Spin conditions in density-matrix bounds: ZnC, (4e, 6o)

The bond length is set to 1.98 Å. H is the Coulomb Hamiltonian of 4 electrons in the 6 natural orbitals of a CASSCF/def2-TZVP solution, averaged equally over ³A₂ and ¹A₁, with 16 inner orbitals (9 a₁, 1 a₂, 3 b₁, 3 b₂) kept full. This finite model is defined by its integrals in double precision, and its lower bounds say nothing about the continuum.

Orbitals (C2v labels; main atomic weights):
1 (a₁): σ; Zn 4s 48%, C 2p 32%
2 (b₁), 3 (b₂): C 2pπ
4 (a₁): σ*; C 2p 55%, Zn 4s 27%
5 (b₁), 6 (b₂): Zn 4pπ

The determinant Φ with occupations |211000⟩ and unpaired spins up lies at −1815.4701 hartree. E is H's lowest triplet eigenvalue, in millihartree (mEh) from there, and −E will be called the correlation energy. How much does each way of imposing the spin tighten the lower bound, and can the bounds order the triplet and the singlet of this H?

Energy bounds are rounded outwards (lower ones down, upper ones up). The gaps and percentages that follow come from the printed numbers.

⟨H⟩ is linear in the one- and two-electron density matrices (the moments), so its minimum under conditions that every state obeys is a lower bound, here certified in interval arithmetic. The minimizing moments are called the optimum. With annihilators a, occupations n = a†a and their total N, ⟨B†B⟩ ≥ 0 for any linear combination B of monomials aa (D), a†a† (Q) or a†a (G). For aaa (T1) or a†aa (T2), the three-electron terms cancel in ⟨B†B + BB†⟩ ≥ 0. T2′ is ⟨B†B + CC†⟩ ≥ 0, where C is of type a†aa and B adds single annihilators to it.

Full CI (28 ³A₂ functions) gives a state Ψ with the leading weights |211000⟩ 0.836, |011200⟩ 0.084, |111100⟩ 0.054, |101110⟩ 0.0086, |110101⟩ 0.0086, |200011⟩ 0.0029 and occupations 1.752, 0.986, 0.986, 0.242, 0.017, 0.017. Ψ proves E ≤ −75.400 and is numerically exact, so a lower bound's gap to that is its own slack. The lowest singlet (¹A₁, led by |220000⟩ 0.439, |202000⟩ 0.439) is at most −28.374 and the lowest quintet (⁵A₂, led by |111100⟩ 0.992, |100111⟩ 0.0072) is at most −30.4.

With only ⟨X(N − 4)⟩ = 0, for X = 1 or a†a, every spin is admitted. ⟨X(S_z − 1)⟩ = 0 admits every S ≥ 1. ⟨S²⟩ = 2 on spin-averaged moments admits mixtures, such as 2/3 singlet and 1/3 quintet (2/3×0 + 1/3×6 = 2). Those trial states give 2/3×(−28.374) + 1/3×(−30.4) ≈ −29.0, which is above E, so this mixture does no harm. One can also fix ⟨S²⟩ together with any S_z of the triplet. In the top component, S_z = 1, which is Ψ's and has 3 ↑ and 1 ↓ electrons, ⟨S₋S₊⟩ = 2 − 1×2 = 0, so ⟨XS₊⟩ = 0 as well.

Lower bounds on E, with gaps over the correlation energy:
imposed | moments | DQG | DQG+T1 | DQG+T1+T2′ | seconds | ⟨S²⟩ at DQG
no spin | 120 | −85.47 (13%) | −83.31 (10%) | −76.869 (1.9%) | 0.09/0.1/0.5 | 1.96
S², averaged | 120 | −85.43 (13%) | −83.05 (10%) | −76.823 (1.9%) | 0.09/0.1/0.4 | 2.00
S_z = 1 alone | 276 | −77.89 (3.3%) | −76.958 (2.1%) | −75.541 (0.19%) | 0.1/0.2/1.3 | 2.02
S², S_z = 0 | 276 | −83.94 (11%) | −81.93 (8.7%) | −76.538 (1.5%) | 0.1/0.2/0.9 | 2.00
S², S_z = 1, S₊ | 276 | −77.72 (3.1%) | −76.843 (1.9%) | −75.500 (0.13%) | 0.2/0.3/1.2 | 2.00

The top component closes 77% of the averaged DQG gap.

With S_z = 1 alone, the DQG optimum breaks ⟨XS₊⟩ = 0 for X = a†₄↓a₄↑.
term of XS₊ | Ψ | that optimum
a†₁↑a†₄↓a₄↑a₁↓ | 0.006 | 0.007
a†₂↑a†₄↓a₄↑a₂↓ | −0.015 | −0.011
a†₃↑a†₄↓a₄↑a₃↓ | −0.015 | −0.011
n₄↓ − n₄↑n₄↓ | 0.028 | 0.028
a†₄↓a†₅↑a₅↓a₄↑ | −0.002 | −0.002
a†₄↓a†₆↑a₆↓a₄↑ | −0.002 | −0.002
sum | 0.000 | 0.009

Even in the top component, the DQG optimum violates T1, for example on orbitals 1 [σ], 2 [C 2pπ] and 5 [Zn 4pπ]. For B = a₅↑a₂↑a₁↑ (braces are anticommutators), {B†, B} = n₁↑n₂↑n₅↑ + (1−n₁↑)(1−n₂↑)(1−n₅↑) = 1 − n₁↑ − n₂↑ − n₅↑ + n₁↑n₂↑ + n₁↑n₅↑ + n₂↑n₅↑ has the rounded mean 0.0000 in Ψ, but −0.0007 in that optimum. Alone, this inequality gains next to nothing.

There too, the DQG optimum violates T2, for example on orbitals 1 [σ], 2 [C 2pπ] and 5 [Zn 4pπ]. Take B₁ = a†₅↓a₂↑a₁↑ and B₂ = a†₁↓a₅↑a₂↑.
rounded mean of | Ψ | DQG
{B₁†, B₁} = n₁↑n₂↑(1−n₅↓) + (1−n₁↑)(1−n₂↑)n₅↓ = n₅↓ + n₁↑n₂↑ − n₁↑n₅↓ − n₂↑n₅↓ | 0.8738 | 0.8690
{B₂†, B₂} = (1−n₁↓)n₂↑n₅↑ + n₁↓(1−n₂↑)(1−n₅↑) | 0.0015 | 0.0006
{B₁†, B₂} = [n₂↑ + (1−n₂↑)]a†₁↑a†₁↓a₅↓a₅↑ = a†₁↑a†₁↓a₅↓a₅↑ | −0.0351 | −0.0350
In the last column the cross term's size exceeds the Cauchy–Schwarz limit √(0.8690×0.0006) = 0.0228. For B = B₁ + 17B₂, ⟨B†B + BB†⟩ = 0.8690 + 289×0.0006 − 34×0.0350 = −0.1476, against 0.1139 in Ψ. Alone, this 2×2 block gains next to nothing.

With averaged moments, the DQG optimum violates T1, for example on orbitals 1 [σ], 3 [C 2pπ] and 4 [σ*]. Take B₁ = a₄↓a₄↑a₃↑ and B₂ = a₄↑a₃↓a₁↑.
rounded mean of | averaged Ψ | DQG
{B₁†, B₁} = n₃↑n₄↑n₄↓ + (1−n₃↑)(1−n₄↑)(1−n₄↓) = 1 − n₃↑ − n₄↑ − n₄↓ + n₃↑n₄↑ + n₃↑n₄↓ + n₄↑n₄↓ | 0.465 | 0.485
{B₂†, B₂} = n₁↑n₃↓n₄↑ + (1−n₁↑)(1−n₃↓)(1−n₄↑) | 0.029 | 0.005
{B₁†, B₂} = −[n₄↑ + (1−n₄↑)]a†₃↑a†₄↓a₃↓a₁↑ = −a†₃↑a†₄↓a₃↓a₁↑ | −0.093 | −0.079
In the last column the cross term's size exceeds the Cauchy–Schwarz limit √(0.485×0.005) = 0.049. For B = B₁ + 5B₂, ⟨B†B + BB†⟩ = 0.485 + 25×0.005 − 10×0.079 = −0.180, against 0.260 in the averaged Ψ.

The singlet is bounded with averaged moments and ⟨S²⟩ = 0. With the top component's bounds and the two trial energies, that encloses its height above the triplet.
conditions | singlet ≥ | at least | at most
DQG | −37.77 | −37.77 − (−75.400) = 37.630 | −28.374 − (−77.72) = 49.346
DQG+T1 | −36.67 | −36.67 − (−75.400) = 38.730 | −28.374 − (−76.843) = 48.469
DQG+T1+T2′ | −29.768 | −29.768 − (−75.400) = 45.632 | −28.374 − (−75.500) = 47.126
DQG proves that the triplet is the lower of the two in these orbitals, and the last rung pins the splitting to a width of 1.494, or 3.2% of the trial energies' difference.